Closed-form bounds for a benzenoid C₃₄H₂₀ hydrocarbon of eight rings in the Hubbard model

The molecule is C₃₄H₂₀, with the SMILES c1ccc2cc3cc4c(cc3cc2c1)c1ccc2ccccc2c1c1ccc2ccccc2c41. Its 34 carbons, numbered in that order, have one π orbital each, and the 41 bonds are 1–2–…–14, 15–16–…–34, 1–14, 4–13, 6–11, 8–34, 9–15, 15–24, 18–23, 25–34 and 28–33. The Hamiltonian is H = −t Σ hᵢⱼ + U Σ nᵢ↑nᵢ↓, where hᵢⱼ = Σσ (c†ᵢσ cⱼσ + h.c.) hops along a bond. Here t = 1 and U = 6, so energies are in units of t.

We bracket E₀, the lowest energy of this finite lattice model with 34 π electrons, from the bond graph and its spectrum. Working figures are rounded, while bounds come from interval arithmetic.

Bounds are rounded outwards (lower ones down, upper ones up), and working figures to the nearest. Gaps and percentages come from the printed bounds.

The graph is bipartite, with the 17 atoms 1, 3, 5, 7, 9, 11, 13, 16, 18, 20, 22, 24, 26, 28, 30, 32 and 34 on one sublattice and 17 on the other, so by Lieb's theorem the ground state has spin 0. Its adjacency matrix A has no zero eigenvalues, and the eigenvalues are ±x, where y = x² solves y¹⁷ − 41y¹⁶ + 758y¹⁵ − … − 1600 = 0. So x = 2.6215, 2.3874, 2.2861, 2.0856, 1.8291, 1.6637, 1.5394, 1.4142, 1.3509, 1.2887, 1.1304, 1 (twice), 0.8681, 0.6281, 0.5981 and 0.3152. Dropping the repulsion gives E₀ ≥ −2Σx ≥ −48.014.

Langer and Mattis's bound splits H − 51 by spin, into two copies of Tσ + 1.5Σsᵢ(nᵢσ − ½), where Tσ is one spin's hopping and sᵢ = 2nᵢ,−σ − 1 = ±1 is conserved. With s the diagonal matrix of those signs, each is at least −½tr√(A² + 2.25 − 1.5(As + sA)). Changing sign on one sublattice reverses only the last term, so by concavity it can be dropped:
E₀ ≥ 51 − tr√(A² + 2.25) ≈ 51 − 2(3.0203 + 2.8195 + 2.7343 + 2.5690 + 2.3655 + 2.2401 + 2.1494 + 2.0615 + 2.0186 + 1.9776 + 1.8782 + 2×1.8028 + 1.7331 + 1.6262 + 1.6148 + 1.5328) = −20.8930, and the certified bound is E₀ ≥ −20.894.

Counting closed walks avoids the eigenvalues. From tr A² = 82, Jensen's inequality gives E₀ ≥ 51 − 34√(41/17 + 2.25) ≥ −22.410. The graph has 41 bonds, 62 two-bond paths, 95 three-bond paths, 14 three-armed stars and eight 6-cycles, so tr A⁴ = 2×41 + 4×62 = 330 and tr A⁶ = 2×41 + 12×62 + 6×95 + 12×14 + 12×8 = 1660. The Gauss rule with these moments of y = x² has nodes at the roots of 1124y² − 7345y + 6805, 1.1176 and 5.4171, with weights 23.7660 and 10.2340. It can only overestimate √(y + 2.25), whose fourth derivative is negative, so E₀ ≥ −20.951, which recovers 96% of the 1.516 that Jensen lost.

For upper bounds, let the two spins fill the negative levels of −A with opposite staggered potentials ±Δ. At Δ = 2.6, with ω = √(x² + Δ²), each eigenvalue ±x contributes −x²/ω to the hopping energy and Δ/ω to the total staggered moment.

x | eigenvalues | ω | x²/ω | Δ/ω
2.6215 | 2 | 3.6922 | 1.8613 | 0.7042
2.3874 | 2 | 3.5298 | 1.6147 | 0.7366
2.2861 | 2 | 3.4621 | 1.5096 | 0.7510
2.0856 | 2 | 3.3331 | 1.3050 | 0.7801
1.8291 | 2 | 3.1789 | 1.0524 | 0.8179
1.6637 | 2 | 3.0867 | 0.8967 | 0.8423
1.5394 | 2 | 3.0215 | 0.7843 | 0.8605
1.4142 | 2 | 2.9597 | 0.6757 | 0.8785
1.3509 | 2 | 2.9300 | 0.6228 | 0.8874
1.2887 | 2 | 2.9019 | 0.5723 | 0.8960
1.1304 | 2 | 2.8351 | 0.4507 | 0.9171
1.0000 | 4 | 2.7857 | 0.3590 | 0.9333
0.8681 | 2 | 2.7411 | 0.2749 | 0.9485
0.6281 | 2 | 2.6748 | 0.1475 | 0.9720
0.5981 | 2 | 2.6679 | 0.1341 | 0.9745
0.3152 | 2 | 2.6190 | 0.0379 | 0.9927

The hopping energy is −25.3158, and the moment per atom is m = 0.87211. Each atom's double occupancy is (1 − mᵢ²)/4, and uneven moments only lower the total, so this spin-density wave's repulsion is at most 51(1 − m²) ≈ 12.2106, and E₀ ≤ −13.105. A self-consistent unrestricted determinant reaches −13.131, with |n↑ − n↓| = 0.89 (1, 2, 3, 5, 7, 10, 12, 14, 16, 17, 19, 20, 21, 22, 26, 27, 29, 30, 31, 32), 0.85 (24, 34) and 0.84 (4, 6, 8, 9, 11, 13, 15, 18, 23, 25, 28, 33) on the atoms in brackets.

A product of singlets puts the six-electron ground state on the hexagons {1, 2, 3, 4, 13, 14}, {6, 7, 8, 9, 10, 11}, {15, 16, 17, 18, 23, 24} and {25, 26, 27, 28, 33, 34} (at most −2.6485 each) and the two-electron one on 19–20, 21–22, 29–30 and 31–32 (3 − √13 = −0.6056 each), and leaves one electron on each of atoms 5 and 12. The other 13 bonds average to zero, so E₀ ≤ −13.016.

With the unrestricted determinant, −20.894 ≤ E₀ ≤ −13.131, a gap of 59% of that state's binding energy from separate atoms. Redoing the closed-form constructions at other U, with Δ retuned (to 0, the free determinant, for U ≤ 2), gives:

U | E₀ ≥ | ≤ spin-density wave | ≤ product of singlets | gap to the best of these
0.5 | −44.014 | −43.763 | −36.163 | 0.57%
1 | −40.489 | −39.513 | −32.650 | 2.5%
2 | −34.630 | −31.013 | −26.581 | 12%
4 | −26.329 | −18.772 | −17.988 | 40%
8 | −17.150 | −10.004 | −10.080 | 70%
16 | −9.690 | −5.092 | −5.226 | 85%